Quantum bond vibrations in a C₁₉H₁₃ skeleton with three six-membered rings and one seven-membered ring

In a Su–Schrieffer–Heeger model without Coulomb terms, 19 π electrons in all, each of spin ½, move on 19 carbon atoms, bonded along 1–2–3–4–5–6–7–8–9–10–11–12–13–14–15–1, 3–13, 6–12, 7–19–18–17–16–8. The one-electron matrix h has −t on each of the 22 bonds, and each t is the coordinate of its own untruncated oscillator, with the potential (t − 1)²/κ and the quantum ω. In units of an unstrained bond's hopping, κ = 1 and ω = 0.05. Enclose the ground energy E, counted from the free oscillators' zero-point energy.

Bounds are rounded outwards (lower ones down, upper ones up), and both terms of a bond's energy are rounded so as to lower it. The tables' gaps come from the printed numbers.

At t = 1, det(x + h) = (x − 1)(x + 1)(x¹⁷ − 21x¹⁵ + 179x¹³ − 804x¹¹ − 2x¹⁰ + 2067x⁹ + 20x⁸ − 3084x⁷ − 72x⁶ + 2569x⁵ + 118x⁴ − 1069x³ − 88x² + 167x + 24). The occupied Hückel levels are −2.484, −2.180, −1.733, −1.614, −1.360, −1.239, −1.000, −0.831, −0.674, 0.154, the last singly, which give −26.076. A Lewis structure that doubles 1–15, 3–4, 5–6, 7–19, 8–16, 9–10, 11–12, 13–14, 17–18, at t = 2, gives E ≤ −9·3 = −27.

At any geometry the electrons' energy is at least −tr|X|, with X = h − μ, and tr|X| ≤ tr(A + XA⁻¹X)/2 for every matrix A > 0. That is quadratic in the t's, so H lies above a set of softened harmonic oscillators. For μ = 0 and a diagonal A, each atom adds −A/2. A bond gains −ct², with c the mean of 1/A on its two atoms, and its ground energy is −c/(1 − κc) + (ω/2)(√(1 − κc) − 1).
A = 2.5, as in McClelland's bound, gives E ≥ −19·1.25 − 22(0.6667 + 0.0057) = −38.5428. Better, take A = 2.4 on the 13 atoms with two bonds and 2.8 on the six atoms with three bonds:
nine bonds of type 2–2: c = 5/12, 1 − κc = 7/12, energy −0.7143 − 0.006
eight bonds of type 2–3: c = 65/168, 1 − κc = 103/168, energy −0.6311 − 0.0055
five bonds of type 3–3: c = 5/14, 1 − κc = 9/14, energy −0.5556 − 0.005
So E ≥ −(13·2.4 + 6·2.8)/2 − 9·0.7203 − 8·0.6366 − 5·0.5606 = −38.3785.

From above, relaxing the bonds to t = 1 + κp, with p the bond order, moves the levels to −3.86, −3.47, −2.82, −2.61, −2.16, −1.94, −1.64, −1.37, −1.17, 0.21, at an elastic cost of 7.919. From the unrounded levels, that determinant gives E ≤ −33.967, and mixing in states with one phonon and one electron–hole pair gives E ≤ −34.017 (50 ms). The tables give upper minus lower bound relative to the upper bound's gain over Hückel, here 7.941. The choice A = |X|, with μ at the Fermi level, makes the inequality exact at one geometry, but here μ lies on the half-filled level, so |X| is singular. The first two rows are worked above, and the last bound is a separate certificate with a full matrix A.
A | E ≥ | gap
a number | −38.5428 | 57%
by number of bonds | −38.3785 | 55%
optimized (0.7 s) | −34.410 | 4.9%

The optimized A leaves frequencies of 0.04 to 0.80 times ω. Against the determinant it loses 0.443, 51% of that in the potential's minimum and 49% in zero-point energy, while the phonon admixture gains 0.050. Uncertified:
bonds | relaxed t | mean t in the lower bound
1–2 | 1.74 | 1.74
1–15 | 1.58 | 1.58
2–3 | 1.54 | 1.54
3–4 | 1.51 | 1.50
3–13 | 1.56 | 1.56
4–5 | 1.73 | 1.74
5–6 | 1.58 | 1.56
6–7 | 1.36 | 1.38
6–12 | 1.57 | 1.57
7–8 | 1.55 | 1.54
7–19 | 1.64 | 1.62
8–9 | 1.44 | 1.45
8–16 | 1.60 | 1.59
9–10 | 1.72 | 1.68
10–11 | 1.60 | 1.61
11–12 | 1.56 | 1.53
12–13 | 1.45 | 1.45
13–14 | 1.57 | 1.56
14–15 | 1.73 | 1.73
16–17 | 1.68 | 1.69
17–18 | 1.64 | 1.63
18–19 | 1.66 | 1.67

one change | range of relaxed t | E ≥, optimized A | E ≤ | gap
ω = 0.03 | as above | −34.324 | −33.998 | 4.1%
ω = 0.3 | as above | −35.411 | −34.225 | 15%
ω = 0.5 | as above | −36.126 | −34.359 | 21%
ω = 1 | as above | −37.757 | −34.627 | 37%
κ = 0.1 | 1.04 to 1.07 | −26.940 | −26.870 | 8.8%
κ = 0.2 | 1.08 to 1.14 | −27.774 | −27.664 | 6.9%
κ = 0.3 | 1.12 to 1.22 | −28.603 | −28.458 | 6.1%
κ = 1.2 | 1.42 to 1.90 | −36.083 | −35.607 | 5.0%
κ = 1.5 | 1.51 to 2.14 | −38.603 | −37.996 | 5.1%